6 repelling beads joined by 6 springs

Classical beads a to f move in three dimensions. Each of the springs ab, bc, bd, bf, cd, de has the energy r²/2, and each of the 15 pairs of beads adds 1/r², r being their distance. Springs can cross. Enclose the lowest energy E₀.

Bounds are rounded outwards (lower ones down, upper ones up), the best c down, and energies in other dimensions up. Gaps come from the printed bounds.

For any w > 0, 1/r² ≥ m(w) − wr²/2 with m = √(2w), and equality at w = 2/r⁴. Giving each pair a weight w leaves Σ m(w) plus a quadratic form in the positions, with the matrix Ω = L − L(w), where L is the springs' graph Laplacian and L(w) that of the weights. So Ω ⪰ 0 proves E₀ ≥ Σ m(w).

Equal weights. The degrees are 1, 4, 2, 3, 1, 1, and det(λ − L) = λ(λ − 1)(λ⁴ − 11λ³ + 39λ² − 49λ + 18). Its lowest nonzero root, 0.6314, must cover the eigenvalue 6w of L(w), so w = 0.1052 (rounded down) and E₀ ≥ 6.88.

Paths. There are 6, 7, 2 pairs at graph distances D = 1, 2, 3. Try w = c/D⁴. By Cauchy–Schwarz a pair's r² is at most D times the sum of r² along a shortest path, so it loads each spring there by c/D³, shared equally among such paths. The loads, divided by c, are
bd: 1 + 3/8 + 2/27 = 1.4491
ab bf: 1 + 3/8 + 1/27 = 1.412
de: 1 + 2/8 + 2/27 = 1.3241
bc: 1 + 2/8 = 1.25
cd: 1 + 1/8 = 1.125
Loads up to 1 keep Ω ⪰ 0, so c ≈ 0.6901. The unrounded c gives m ≈ 1.1748, 0.2937, 0.1305 and E₀ ≥ 9.36. Testing Ω directly allows c = 0.7544, for 9.79.

Free weights. E is convex in the Gram matrix of the beads, so its minimum in 5 dimensions is easy to find, and its unrounded distances give the best w, here rounded down.
pairs | D | r | w | m
ab bf | 1 | 1.334 | 0.63 | 1.12250
bc | 1 | 1.263 | 0.787 | 1.25459
bd | 1 | 1.349 | 0.603 | 1.09818
cd | 1 | 1.213 | 0.924 | 1.35941
de | 1 | 1.285 | 0.733 | 1.21078
ac cf | 2 | 2.274 | 0.0747 | 0.38652
ad df | 2 | 2.388 | 0.0614 | 0.35043
af | 2 | 2.066 | 0.109 | 0.46690
be | 2 | 2.593 | 0.0442 | 0.29732
ce | 2 | 2.359 | 0.0646 | 0.35944
ae ef | 3 | 3.492 | 0.0134 | 0.16371
Ω has the diagonal 0.112, 1.306, 0.075, 0.617, 0.131, 0.112, and exact elimination finds only the positive pivots 0.112, 0.08, 0.009, 0.004, 0.0004. So E₀ ≥ 10.0929. Weights of 14 digits (<0.01 s) give 10.098262, and with the best of 150 descents in 3D,
10.098262 ≤ E₀ ≤ 10.098263.

Relative to the upper bound, the gap is 32% with equal weights, 7.3% with paths, 3.1% with the best c and under 0.0001% with free weights. The relaxed optimum spans 3 dimensions (numerically), with Σx² = 8.52, 2.13, 1.48 along its principal axes. The best energies found in 1D (12.3139) and in 2D (10.1444) obey the same bound.